A particle in a polyomino of 15 squares with four partitions

· A B C D ·
E F G H I ·
J K L M N O

A to O are unit squares. Walls of zero thickness stand between A and B, between D and I, between L and M and between M and N. Bound the lowest eigenvalue λ of the continuum −∇² in the lettered region, with ψ = 0 on its walls. Where is the coarse lower bound's slack?

Bounds are rounded outwards (lower ones down, upper ones up). Gaps come from the printed bounds.

Enlarging the region lowers λ, so the enclosing 6×3 box gives λ ≥ π²(1/36 + 1/9) ≥ 1.370. Rounding it into a disc of the same area 15 also lowers it (Faber–Krahn), so λ ≥ 2.4048²π/15 ≥ 1.211. Along a wall-to-wall chord of length ℓ, the kinetic energy is at least π²/ℓ² per unit probability. Summed over the axis-parallel chords through a point, 1/ℓ² is 1/25 + 1/9 = 34/225 in F, G and H; 1/9 + 1/9 = 2/9 in B, C, K and L; 1/25 + 1/4 = 29/100 in E and I; 1/9 + 1/4 = 13/36 in J; 1/4 + 1/4 = 1/2 in N; 1/9 + 1 = 10/9 in A, D and M; and no less in O. So λ ≥ 34π²/225 ≥ 1.491.

The inscribed 3×2 rectangle EFGJKL gives λ ≤ 13π²/36 ≤ 3.565. A better trial state mixes the normalized ground states of three rectangles, each extended by zero: u₁ on EFGJKL (3×2, level 3.565), u₂ on BCGH (2×2, level 4.935) and u₃ on AFK (1×3, level 10.97). Where they overlap, (∫uᵢuⱼ, ∫∇uᵢ·∇uⱼ) is (0.0593, −0.353) for u₁u₂; (0.580, 1.28) for u₁u₃. These are rounded to the safe side, and ψ = 10u₁ + 3u₂ + u₃ has ∫ψ² ≥ 125.158 and ∫|∇ψ|² ≤ 416.305, so λ ≤ 3.327.

Hersch's method gives each shared edge its own number p, and adds p∫ψ² over that edge to the energy on one side and −p∫ψ² on the other, which changes nothing in total. Each square then separates into intervals with these Robin coefficients at their ends (∞ at walls), and λ is at least the lowest square's level. The table gives each interval's two coefficients and its ground state, with rounded constants and coordinates measured within the square, and adds up the exact levels, each rounded down.

square | x ends: ground state | y ends: ground state | level ≥
A | (∞, ∞): sin(πx) | (−2.7, ∞): sinh(2.67(1−y)) | 9.869 − 7.153 = 2.716
B | (∞, 0.2): sin(1.69x) | (−1.1, ∞): sinh(0.553(1−y)) | 2.851 − 0.307 = 2.544
C | (−0.2, 2.7): sin(1.02(1−x) + 0.36) | (−0.5, ∞): sin(1.17(1−y)) | 1.033 + 1.358 = 2.391
D | (−2.7, ∞): sinh(2.67(1−x)) | (∞, ∞): sin(πy) | −7.153 + 9.869 = 2.716
E | (∞, −1.2): sinh(0.790x) | (0.3, ∞): sin(1.74(1−y)) | −0.625 + 3.032 = 2.407
F | (1.2, −0.2): sin(0.751x + 0.56) | (0.3, 2.7): sin(1.33(1−y) + 0.46) | 0.564 + 1.777 = 2.341
G | (0.2, 0.4): cos(0.750x − 0.26) | (1, 1.1): cos(1.33y − 0.64) | 0.562 + 1.777 = 2.339
H | (−0.4, 1.7): sin(0.655(1−x) + 0.37) | (2.7, 0.5): sin(1.42y + 0.49) | 0.428 + 2.026 = 2.454
I | (−1.7, ∞): sinh(1.55(1−x)) | (1.9, ∞): sin(2.27(1−y)) | −2.418 + 5.144 = 2.726
J | (∞, −0.8): sin(0.759x) | (∞, −0.3): sin(1.35y) | 0.576 + 1.829 = 2.405
K | (0.8, 0): cos(0.791(1−x)) | (∞, −0.3): sin(1.35y) | 0.625 + 1.829 = 2.454
L | (0, ∞): cos(πx/2) | (∞, −1): y | 2.467
M | (∞, ∞): sin(πx) | (∞, −2.7): sinh(2.67y) | 9.869 − 7.153 = 2.716
N | (∞, 2.7): sin(2.41x) | (∞, −1.9): sinh(1.80y) | 5.819 − 3.236 = 2.583
O | (−2.7, ∞): sinh(2.67(1−x)) | (∞, ∞): sin(πy) | −7.153 + 9.869 = 2.716

Hence λ ≥ 2.339, set by G. Subdividing tightens this. Each row below uses the optimal p on its grid for the lower bound, and Rayleigh–Ritz with piecewise biquadratic functions for the upper one. Graded parts grow as 1:3:5:… from both ends.

parts per side | numbers p | functions | lower | upper | gap/upper | time
1 | 17 | 35 | 2.408 | 2.938 | 18% | 8 ms
2 equal | 94 | 189 | 2.531 | 2.874 | 12% | 30 ms
4 equal | 428 | 857 | 2.647 | 2.835 | 6.6% | 50 ms
8 equal | 1816 | 3633 | 2.717 | 2.816 | 3.5% | 0.2 s
8 graded | 1816 | 3633 | 2.758 | 2.802 | 1.6% | 0.2 s
16 graded | 7472 | 14945 | 2.783 | 2.798 | 0.54% | 0.9 s

The certificate's 2.339 closes 65% of the gap between the chords' 1.491 and the upper bound 2.798.

With undivided squares, the best p makes all 15 levels equal, and their Lagrange multipliers act as probabilities. On the best trial state the 15 inequalities have a total slack of 2.798 − 2.408 ≈ 0.39. The shares, uncertified, are:

square | multiplier | trial probability | slack
G | 28.6% | 25.5% | 46.4%
F | 19.9% | 24.3% | 17.2%
K | 11.3% | 15.3% | 1.0%
H | 12.8% | 8.5% | 9.5%
L | 7.0% | 8.1% | 6.0%
B | 6.0% | 4.7% | 6.8%
E | 2.9% | 4.4% | 1.3%
C | 6.3% | 4.1% | 2.3%
J | 2.4% | 3.6% | <0.1%
A | 0.9% | 0.8% | 3.5%
I | 0.9% | 0.3% | 2.4%
M | 0.6% | 0.3% | 2.4%
D | 0.2% | 0.1% | 0.8%
the other two together | 0.2% | <0.1% | 0.4%